A four-state model of the π population of C3 in 1,2,4-triazine, bounded by hand

1,2,4-Triazine, C₃H₃N₃, is the planar ring N–N–CH–N–CH–CH, numbered 1 to 6 in that order. The ring atoms lie on a circle in the yz plane, with z pointing from its centre to N1 and numbers increasing from +z towards +y, and outside bonds are radial. It has N1–N2 = 1.33, N2–C3 = 1.33, C3–N4 = 1.33, N4–C5 = 1.32, C5–C6 = 1.41, C6–N1 = 1.33 and C–H = 1.09 Å. Take the Coulomb Hamiltonian Ĥ of 6 π electrons (36 more are frozen) in 6 orbitals: π₁² π₂² π₃² of Hartree–Fock (RHF) in cc-pVDZ, and the 3 virtual π combinations closest to the STO-3G space. A is the π population of C3, the number of electrons in its atomic orbital. Atomic orbitals are the valence STO-3G functions, projected on the active orbitals and Löwdin-orthogonalized.

Keep only the RHF determinant Φ and the normalized parts π₂ π₃ → π₄ π₅ of ĤΦ, π₃ → π₅ of AΦ and π₂² → π₄² of ĤΦ. In that order, rounding defines a finite model. With rows separated by semicolons, the energy above Φ's, in 0.01 Eh, is
H = [0, 11, 0, 9; 11, 79, 1, 0; 0, 1, 40, 0; 9, 0, 0, 70],
and A = 0.9037 + 0.01B, with
B = [0, 0, 42, 0; 0, 9, 0, 0; 42, 0, 13, 0; 0, 0, 0, −7].
Enclose ⟨B⟩ in the lowest eigenvector ψ of H, whose eigenvalue is E₀. Bounds are rounded outwards.

The bounds on s² and 2sΔ, and the second proof's energy U, are rounded up before they are used. Widths and the percentage come from the printed numbers.

Without its first row and column, H has Gershgorin discs that start at 79 − 1 = 78, 40 − 1 = 39 and 70. By interlacing, its second eigenvalue is at least β = 39. The discs of B give −42 ≤ B ≤ 55. A trial vector with mean energy U and variance σ² is within an angle of ψ whose sine s obeys s² ≤ σ²/(σ² + (β − U)²). If B has mean b and variance Δ² in it, splitting ψ along and across it gives b − 2sΔ − s²(b + 42) ≤ ⟨B⟩ ≤ b + 2sΔ + s²(55 − b).

Φ itself has U = b = 0, σ² = 11² + 9² = 202 and Δ² = 42² = 1764. So s² ≤ 202/(202 + 39²) ≈ 0.118, 2sΔ ≤ 28.9, and ⟨B⟩ lies in [−34, 36].

First-order perturbation theory gives (1, −11/79, 0/40, −9/70), and 20 times that rounds to v = (20, −3, 0, −3). Then v·v = 418, Hv = (−60, −17, −3, −30) and Bv = (0, −27, 840, 21), so U = −1059/418 ≈ −2.53349, σ² = 4798/418 − U² ≈ 5.0599, b = 18/418 ≈ 0.043 and Δ² = 706770/418 − b² ≈ 1691. So s² ≤ 5.0599/(5.0599 + 41.533²) ≈ 0.00293, 2sΔ ≤ 4.46, and ⟨B⟩ lies in [−4.6, 4.7].

Correcting each entry but the first by its residual over H_ii − U gives (20, −3 + 24.6/81.5, 3/42.5, −3 + 37.6/72.5), and 5 times that rounds to v = (100, −13, 0, −12). Then v·v = 10313, Hv = (−251, 73, −13, 60) and Bv = (0, −117, 4200, 84), so U = −26769/10313 ≈ −2.595656, σ² = 72099/10313 − U² ≈ 0.25365, b = 513/10313 ≈ 0.050 and Δ² = 17660745/10313 − b² ≈ 1712. So s² ≤ 0.25365/(0.25365 + 41.596²) ≈ 0.000147, 2sΔ ≤ 1.01, and ⟨B⟩ lies in [−1.0, 1.1].

A second proof needs no gap. If H + λB − L is positive, its mean in ψ gives λ⟨B⟩ ≥ L − E₀ ≥ L − U, with U = −2.5956 from the last v. Each L is just under the lowest eigenvalue of H + λB, found numerically, at the best of 12 round λ of each sign. For λ = 0.01 and L = −2.6 that matrix is [2.6, 11, 0.42, 9; 11, 81.69, 1, 0; 0.42, 1, 42.73, 0; 9, 0, 0, 72.53]. Eliminating from the last row up, exactly but shown rounded, leaves [1.48322, 11, 0.42; 11, 81.69, 1; 0.42, 1, 42.73], then [1.47909, 10.99017; 10.99017, 81.6666], and finally 1.47909 − 10.99017²/81.6666 ≈ 0.0001. All pivots are positive, so ⟨B⟩ ≥ (−2.6 + 2.5956)/0.01 = −0.44.

For λ = −0.01 and L = −2.6062 that matrix is [2.6062, 11, −0.42, 9; 11, 81.5162, 1, 0; −0.42, 1, 42.4762, 0; 9, 0, 0, 72.6762]. Eliminating from the last row up, exactly but shown rounded, leaves [1.49167, 11, −0.42; 11, 81.5162, 1; −0.42, 1, 42.4762], then [1.48751, 11.00989; 11.00989, 81.49266], and finally 1.48751 − 11.00989²/81.49266 ≈ 5×10⁻⁵. All pivots are positive, so ⟨B⟩ ≤ (−2.6062 + 2.5956)/(−0.01) = 1.06.

The second proof's interval is 1.4 times narrower than the first proof's best. Together they put ⟨B⟩ in [−0.44, 1.06], and this model's ⟨A⟩ in [0.8993, 0.9143]. Diagonalization (uncertified) gives E₀ = −2.5990, a second eigenvalue of 40.0 against β = 39, and ⟨B⟩ = 0.312, of whose size the width is 481%. With all ¹A′ states of these orbitals, ⟨A⟩ would be 0.928; the bounds cover neither the truncation nor the rounding.